20 strictly correlated electrons in a dome-shaped cloud

In continuous three-dimensional space, 20 electrons have a density ρ ∝ (1 − r²/4)³ for r < 2. Pairs at distance d repel with w = 1/d. V is the least mean repulsion of any plan, a joint distribution of the 20 positions with density ρ.

Bounds on V are rounded outwards (lower ones down, upper ones up), and percentages come from the printed numbers unless stated otherwise. Each ⟨1/r⟩_k is rounded up.

A simple plan puts electron k in the k-th concentric shell of unit charge, in a random direction. By Newton's theorem it sees the inner ones as central charges, so V ≤ Σ(k − 1)⟨1/r⟩_k ≤ 1·2.17 + 2·1.80 + 3·1.58 + 4·1.43 + 5·1.32 + 6·1.23 + 7·1.16 + 8·1.10 + 9·1.04 + 10·0.989 + 11·0.944 + 12·0.902 + 13·0.863 + 14·0.825 + 15·0.788 + 16·0.751 + 17·0.712 + 18·0.669 + 19·0.606 ≤ 170.

Upper bounds. The mean number N(r) within r is 1, 2, … at r = 0.403, 0.516, 0.600, 0.669, 0.730, 0.787, 0.840, 0.890, 0.939, 0.988, 1.04, 1.08, 1.13, 1.19, 1.24, 1.30, 1.37, 1.45, 1.55. Cut ρ into 2000 thin shells of equal weight, deal them into 100 equally likely configurations, optimize each one's angles and rotate it at random. Placing electrons at N(r) = t, 1 + t, 2 + t, … for 0 < t < 1 gives V ≤ 149.716, the zigzag t, 2 − t, 2 + t, 4 − t, 4 + t, … gives 149.635, and annealing the deal gives 149.599 (11 s).

Lower bounds. Suppose w ≥ g = u(r) + u(r′) + Σ_{l≤L} K_l(r, r′) P_l(cos θ) at all radii and mutual angles θ, where each kernel K_l is positive semidefinite. Summed over all pairs and self-pairs, its term is a sum of squared multipole moments, which average at least those of ρ (zero for l > 0). So V ≥ 19∫ρu + ½∬ρρK₀ − ½Σ∫ρK_l(r, r). A semidefinite program finds g in 20 radial splines, and interval arithmetic checks it everywhere, lowering it slightly where needed. Gaps to the best plan are relative to its repulsion:
L | unknowns | V ≥ | gap | time | g at r = r′ = 0.99
0 | 210 | 103.469 | 31% | 5 s | 0.505
1 | 420 | 137.111 | 8.3% | 7 s | 0.713 + 0.322 cos θ
2 | 630 | 144.720 | 3.3% | 10 s | 0.779 + 0.424 cos θ + 0.150 P₂
3 | 840 | 148.316 | 0.86% | 12 s | 0.827 + 0.516 cos θ + 0.259 P₂ + 0.102 P₃
4 | 1050 | 149.236 | 0.24% | 16 s | 0.850 + 0.561 cos θ + 0.320 P₂ + 0.152 P₃ + 0.048 P₄
6 | 1470 | 149.456 | 0.096% | 20 s | 0.864 + 0.590 cos θ + 0.361 P₂ + 0.190 P₃ + 0.080 P₄ + 0.021 P₅
8 | 1890 | 149.458 | 0.094% | 28 s | 0.864 + 0.590 cos θ + 0.361 P₂ + 0.190 P₃ + 0.079 P₄ + 0.021 P₅
Terms of g under 0.0005 in size are left out.

So 149.458 ≤ V ≤ 149.599. What follows is uncertified. In the best plan, multipole fluctuations account for 5% of the unrounded gap (l = 2), 4% (l = 3), 8% (l = 4) and 4% (l = 5). The rest is any other l, w − g on the plan's pairs, and discretization.

The bound's derivative approximates the Kantorovich potential v = δV/δρ; a trap −v would balance the repulsion. The last three columns are averages over the best plan, for an electron at r and for the count within r:
r | N(r) | ρ | v − v(1.7) | r² × outward force | distance to nearest neighbour | count's variance
0.23 | 0.19 | 3.8 | 10.4 | 0.18 | 0.69 | 0.2
0.34 | 0.61 | 3.6 | 9.94 | 0.56 | 0.74 | 0.2
0.58 | 2.74 | 3.0 | 8.48 | 2.46 | 0.70 | 0.7
0.72 | 4.82 | 2.6 | 7.39 | 4.27 | 0.75 | 0.7
0.83 | 6.81 | 2.2 | 6.46 | 5.91 | 0.75 | 0.7
0.94 | 9.01 | 1.9 | 5.51 | 7.67 | 0.78 | 1.7
1 | 10.26 | 1.7 | 4.99 | 8.63 | 0.79 | 0.4
1.1 | 12.31 | 1.3 | 4.14 | 10.07 | 0.85 | 0.5
1.3 | 16.00 | 0.75 | 2.56 | 12.57 | 0.92 | 0.9
1.4 | 17.44 | 0.52 | 1.85 | 13.56 | 0.93 | 0.9
1.6 | 19.30 | 0.18 | 0.564 | 15.06 | 1.1 | 0.7
1.7 | 19.74 | 0.084 | 0 | 15.66 | 1.2 | 0.2

How closely the rounded series for g follow w at r = r′ = 0.99 (rounded and not yet lowered, they can slightly exceed it):
θ | w | L = 1 | L = 2 | L = 4 | L = 8
15° | 3.869 | 1.024 | 1.323 | 1.835 | 1.977
30° | 1.951 | 0.992 | 1.240 | 1.586 | 1.659
45° | 1.320 | 0.941 | 1.116 | 1.280 | 1.298
60° | 1.010 | 0.874 | 0.972 | 1.010 | 1.010
75° | 0.830 | 0.796 | 0.829 | 0.822 | 0.825
90° | 0.714 | 0.713 | 0.704 | 0.708 | 0.713
105° | 0.637 | 0.630 | 0.609 | 0.636 | 0.637
120° | 0.583 | 0.552 | 0.548 | 0.582 | 0.582
150° | 0.523 | 0.434 | 0.506 | 0.516 | 0.524
180° | 0.505 | 0.391 | 0.505 | 0.505 | 0.503

Each program's dual is a relaxed pair distribution. In any plan 20 + 2⟨Σ_{i<j} P_l(cos θ)⟩ is a mean square, but these distributions need to keep it nonnegative only for l ≤ L:
l | L = 1 | L = 2 | L = 4 | L = 8 | plan
1 | 0.3 | 0.03 | 0.1 | 0.1 | 0.1
2 | −166 | 1.4 | 0.2 | 0.2 | 0.2
3 | 49 | −166 | 4 | 2.7 | 3
4 | 154 | 150 | 4 | 6 | 4
5 | −14 | 13 | −55 | 1.6 | 1.5
6 | −84 | 123 | 121 | 18 | 23